Spectral gap of a quantum graph with 14 vertices and 20 wires

The wires are AJ, BC, BH, BI, CD, CF, DK, EH, EK, FH, GI, GJ, HK, JL, LN of length 1; AB, AM, DE, FG, IL of length 3. The Hamiltonian is −d²/dx², with ψ continuous and outgoing slopes that add up to zero at each vertex, so λ₁ = 0. Bound the gap λ₂. Does an extra wire raise it or lower it?

Bounds are rounded outwards (lower ones down, upper ones up). Percentages and ratios come from the printed bounds.

Cutting AM or LN disconnects the graph, so rearrangement compares it only with an interval of the same length 30 (Nicaise): λ₂ ≥ π²/900 ≥ 0.0109.

From above, take ψ linear on each wire, with A = 7, B = −2, C = −4, D = −6, E = −6, F = −4, G = 2, H = −5, I = 1, J = 5, K = −6, L = 5, M = 12, N = 6.

wire | ℓ | ∫ψ′² | ∫ψ | ∫ψ²
AB | 3 | 27 | 15/2 | 39
AJ | 1 | 4 | 6 | 109/3
AM | 3 | 25/3 | 57/2 | 277
BC | 1 | 4 | −3 | 28/3
BH | 1 | 9 | −7/2 | 13
BI | 1 | 9 | −1/2 | 1
CD | 1 | 4 | −5 | 76/3
CF | 1 | 0 | −4 | 16
DE | 3 | 0 | −18 | 108
DK | 1 | 0 | −6 | 36
EH | 1 | 1 | −11/2 | 91/3
EK | 1 | 0 | −6 | 36
FG | 3 | 12 | −3 | 12
FH | 1 | 1 | −9/2 | 61/3
GI | 1 | 1 | 3/2 | 7/3
GJ | 1 | 9 | 7/2 | 13
HK | 1 | 1 | −11/2 | 91/3
IL | 3 | 16/3 | 9 | 31
JL | 1 | 0 | 5 | 25
LN | 1 | 1 | 11/2 | 91/3
all | 30 | 290/3 | 2 | 2375/3

With its mean removed, λ₂ ≤ (290/3)/(2375/3 − 2²/30) = 1450/11873 ≤ 0.1222.

On all such functions, ∫ψ′² − 0.12∫ψ² has the diagonal (1.387, 3.093, 2.88, 2.133, 2.133, 2.133, 2.133, 3.84, 2.133, 2.88, 2.88, 2.133, 0.2133, 0.96) and the off-diagonals −1.02 for ℓ = 1 and −0.3933 for ℓ = 3. Of its pivots 1.39, 2.98, 2.53, 1.72, 2.04, 1.62, 2.04, 1.89, 0.879, 0.833, −3.42, 1.43, 0.049, 0.0023, one is negative, so these functions' gap exceeds 0.12. The rest of a general ψ vanishes at the vertices, adds its energy without a cross term, and costs at least π²/9. By Cauchy–Schwarz, 1/λ₂ ≤ 1/0.12 + 9/π², so λ₂ ≥ 0.1081. Dividing the wires into equal elements, the same two arguments give:

length | nodes | lower | upper | width/upper | time
1 | 24 | 0.1134 | 0.1149 | 1.3% | 2 ms
1/2 | 54 | 0.11366 | 0.11400 | 0.30% | 3 ms
1/4 | 114 | 0.113712 | 0.113795 | 0.073% | 9 ms
1/8 | 234 | 0.113723 | 0.113744 | 0.018% | 40 ms

On a wire of length ℓ, a solution of energy k² is fixed by its end values, which allows an exact count. The number of levels below k² is Σ⌊kℓ/π⌋ plus the number of negative Gaussian pivots of the vertex matrix with diagonal Σ cot kℓ and off-diagonals −1/sin kℓ.

Here every kℓ is below π, so only the pivots count.

k | pivots, A to N | count
0.33723 | 4.10, 8.84, 7.52, 5.12, 6.06, 4.81, 6.04, 5.65, 2.62, 2.49, −9.87, 4.28, 0.133, 0.00028 | 1
0.33724 | 4.10, 8.84, 7.52, 5.12, 6.06, 4.81, 6.04, 5.65, 2.62, 2.49, −9.87, 4.28, 0.133, −0.00035 | 2

The count alone gives 0.1137240 ≤ λ₂ ≤ 0.1137309, and its lower bound is 10 times the first one.

An extra wire adds both a connection and some length. The same count is repeated for four of the 91 pairs of vertices, starting where the trial ψ differs most.

added | ℓ | trial ψ at its vertices | new λ₂ ≥ | new λ₂ ≤ | change of midpoint
DM | 1 | −6, 12 | 0.17185 | 0.17186 | +51%
DM | 3 | −6, 12 | 0.15747 | 0.15748 | +38%
DM | 8 | −6, 12 | 0.088910 | 0.088911 | −22%
GM | 1 | 2, 12 | 0.12653 | 0.12654 | +11%
GM | 3 | 2, 12 | 0.11320 | 0.11321 | −0.46%
GM | 8 | 2, 12 | 0.071522 | 0.071523 | −37%
AM | 1 | 7, 12 | 0.11371 | 0.11372 | −0.01%
AM | 3 | 7, 12 | 0.093699 | 0.093700 | −18%
AM | 8 | 7, 12 | 0.055706 | 0.055707 | −51%
CH | 1 | −4, −5 | 0.11135 | 0.11136 | −2.1%
CH | 3 | −4, −5 | 0.10604 | 0.10605 | −6.8%
CH | 8 | −4, −5 | 0.087729 | 0.087730 | −23%

Among these, the largest rise is 51%, for DM of length 1, and the largest fall is 51%, for AM of length 8.